Stark shift of 2-methyltetrazole at 10 kV/cm

Treat 2-methyltetrazole (SMILES Cn1ncnn1) as a rigid rotor with principal axes a, b and c, ignoring nuclear spin. Its calculated dipole (B3LYP/def2-SVPD) is 2.51 D along the a axis and 1.41 D along the b axis. With no angular momentum about the field, a state is a function of the field's direction n = (x, y, z) in the frame (a, b, c). In GHz, with its rounded rotational constants, a coupling of 0.5034 per D·kV/cm and L = −i n×∇ on the unit sphere,

H = 9.84 L_x² + 3.93 L_y² + 2.86 L_z² − 12.6x − 7.1y.

Bound its lowest eigenvalue E, and how well 10 kV/cm orients the dipole. All claims are about this model, not about experiment.

Bounds, including derived ones and any figure marked "at least", are rounded outwards (lower ones down, upper ones up), and the field term's minimum is rounded down. Gaps and percentages come from the printed bounds.

The field term alone gives E ≥ −14.4628. To use the kinetic energy, take Barta's bound E ≥ min Hψ/ψ with ψ = exp(k·n). The linear part of this local energy is (6.79k_x − 12.6)x + (12.7k_y − 7.1)y, when k_z = 0, and the rest is −9.84(n×k)_x² − 3.93(n×k)_y² − 2.86(n×k)_z². Cancelling the linear part, with k ≈ (1.86, 0.559, 0), proves E ≥ −16.7, worse than before. The better choice k = (0.96, 0.36, 0) has

Hψ/ψ ≈ −6.082x − 2.528y − 0.371x² + 1.977xy − 2.636y² − 4.897z².

Add 4.9(x² + y² + z² − 1), which is zero, and complete the squares:

4.529(x + 0.2182y − 0.6714)² + 2.049(y − 0.2931)² + 0.002848z² − 7.117.

Done in exact fractions, this gives E ≥ −7.12.

From above, k = (1.23, 0.44, 0) has |⟨n⟩| = coth 2|k| − 1/(2|k|) = 0.628064, with |k| = 1.30633, and energy (0.628064/1.30633)(3.395·1.23² + 6.35·0.44² − 12.6·1.23 − 7.1·0.44). Hence E ≤ −5.892.

For a convergent ladder, keep the spherical harmonics up to J, and within the rest replace the field term by its minimum, about −14.4628. That lowers H and leaves only shell J + 1 coupled; higher shells lie above 2.86(J + 2)(J + 3) − 14.4628. At J = 0 the coupled levels solve E = −12.6²/[3(−7.67 − E)] − 7.1²/[3(−1.76 − E)], the rest of shell 1 lies at −0.69, and the bound is the least of all these.

J | lower | Ritz (upper) | gap/|E| | time
0 | −13 | 0 | 219% | 8 ms
1 | −6.7 | −5.3 | 24% | 5 ms
2 | −5.954 | −5.917 | 0.62% | 7 ms
3 | −5.94282 | −5.94238 | 0.0074% | 6 ms
4 | −5.9427373 | −5.9427347 | 4.4×10⁻⁵% | 7 ms
5 | −5.9427370 | −5.9427369 | 1.7×10⁻⁶% | 9 ms

So the exponentials miss E by 20% from below and 0.85% from above, and the ladder passes them at J = 1 and J = 2. Second-order perturbation theory, −(12.6²/6.79 + 7.1²/12.7)/3 = −9.12, is too low by at least 3.1. Harmonic libration about the field, with quanta 9.095 and 12.44, gives half their sum less 14.4628, or −3.695, too high by at least 2.2. Taken alone, the dipole along a gives [−5.1699, −5.1698] and the dipole along b gives [−1.2404, −1.2403]; their sum is too low by at least 0.46.

E is concave in the field, and its slope against the relative field is −√(12.6² + 7.1²)⟨cos⟩, for the angle between dipole and field. At 9.9 and 10.1 kV/cm it is at least −5.85282 and −6.03295, against at most −5.94273 midway. So (−5.85282 + 5.94273)/0.01 ≤ √(12.6² + 7.1²)⟨cos⟩ ≤ (−5.94273 + 6.03295)/0.01, and for 2-methyltetrazole ⟨cos⟩ lies in [0.6216, 0.6239]. The last Ritz state has ⟨n⟩ = (0.594, 0.214, 0), uncertified, for a dipole along (0.871, 0.491, 0). The next eigenvalue of this H, 6.79 above E without a field, lies in [6.944520, 6.944521] by the last row's matrices, which is 12.8872 to 12.8873 above it.

Gaps and ratios use the printed bounds unless stated. Intermediate decimals and uncertified values are each rounded from full precision, but the libration estimate uses the printed ones. The comparisons with E use the table's best bounds, which are tighter than the worked exponentials'.